An undecomino in the magnetic field B = 1.5

· · · ■
■ ■ ■ ■
■ ■ ■ ■
■ ■ · ·

These unit squares have the origin at the picture's lower left corner. Bound the lowest eigenvalue λ₁ of the continuum (−i∇ − A)², with curl A = B and hard walls.

Bounds, including that on |A|, are rounded outwards (lower ones down, upper ones up). Percentages come from the printed bounds.

The flux is 1.5×11/2π = 2.63 quanta. Take A = B(0.1x − 0.6y + 1, 0.4x − 0.1y − 0.6).

hull corner | A/B | squared
(0, 3) | (−0.8, −0.9) | 1.45
(0, 0) | (1, −0.6) | 1.36
(2, 0) | (1.2, 0.2) | 1.48
(4, 1) | (0.8, 0.9) | 1.45
(4, 4) | (−1, 0.6) | 1.36
(3, 4) | (−1.1, 0.2) | 1.25

So |A| ≤ 1.22B, and by the triangle inequality no √λₙ moves faster than 1.22 per unit of B. If the bound so carried for level n exceeds Ritz value n − 1, Lehmann–Goerisch restores tight lower bounds below n. Each step thus spends at least one level. At B = 0, where Lehmann–Goerisch starts the chain from Liu's bound on a higher level, 2.5278 ≤ λ₁ ≤ 2.5280. Each row carries one bound to the next field, checks it against the Ritz value below it, and encloses λ₁ there.

at the old B | new B | carried bound | Ritz | λ₁
λ₁₆ ≥ 24.71 | 0.13 | (√24.71 − 0.1586)² ≥ 23.15 | λ₁₅ ≤ 22.96 | 2.529 to 2.531
λ₁₄ ≥ 22.58 | 0.34 | (√22.58 − 0.2562)² ≥ 20.21 | λ₁₃ ≤ 20.07 | 2.542 to 2.543
λ₁₃ ≥ 20.02 | 0.39 | (√20.02 − 0.061)² ≥ 19.47 | λ₁₂ ≤ 19.37 | 2.546 to 2.547
λ₁₂ ≥ 19.26 | 0.54 | (√19.26 − 0.183)² ≥ 17.68 | λ₁₁ ≤ 17.60 | 2.564 to 2.565
λ₁₁ ≥ 17.52 | 0.62 | (√17.52 − 0.0976)² ≥ 16.71 | λ₁₀ ≤ 16.60 | 2.575 to 2.576
λ₁₀ ≥ 16.56 | 0.86 | (√16.56 − 0.2928)² ≥ 14.26 | λ₉ ≤ 14.19 | 2.619 to 2.620
λ₉ ≥ 14.13 | 0.91 | (√14.13 − 0.061)² ≥ 13.67 | λ₈ ≤ 13.58 | 2.630 to 2.631
λ₈ ≥ 13.53 | 1.07 | (√13.53 − 0.1952)² ≥ 12.13 | λ₇ ≤ 12.02 | 2.669 to 2.670
λ₇ ≥ 12.00 | 1.24 | (√12.00 − 0.2074)² ≥ 10.60 | λ₆ ≤ 10.49 | 2.717 to 2.718
λ₆ ≥ 10.41 | 1.26 | (√10.41 − 0.0244)² ≥ 10.25 | λ₅ ≤ 10.16 | 2.723 to 2.724
λ₅ ≥ 10.09 | 1.5 | (√10.09 − 0.2928)² ≥ 8.315 | λ₄ ≤ 7.923 | 2.80394 to 2.80418

After 11 steps with 1091 quintic functions (3.0 s), 2.80394 ≤ λ₁ ≤ 2.80418, a width of 0.087% of the magnetic shift, which is about 2.80418 − 2.5278 = 0.27638. Also 4.188 ≤ λ₂ ≤ 4.190 and 6.027 ≤ λ₃ ≤ 6.029. The Landau bound λ₁ ≥ B reaches 53% of λ₁, and the diamagnetic bound, which is the field-free 2.5278, reaches 90%. Uncertified, the field-free state has the position covariance C ≈ [0.496, 0.106; 0.106, 0.247], so its shift B² det C/tr C ≈ 0.337 in the best linear gauge is 1.22 times the true one.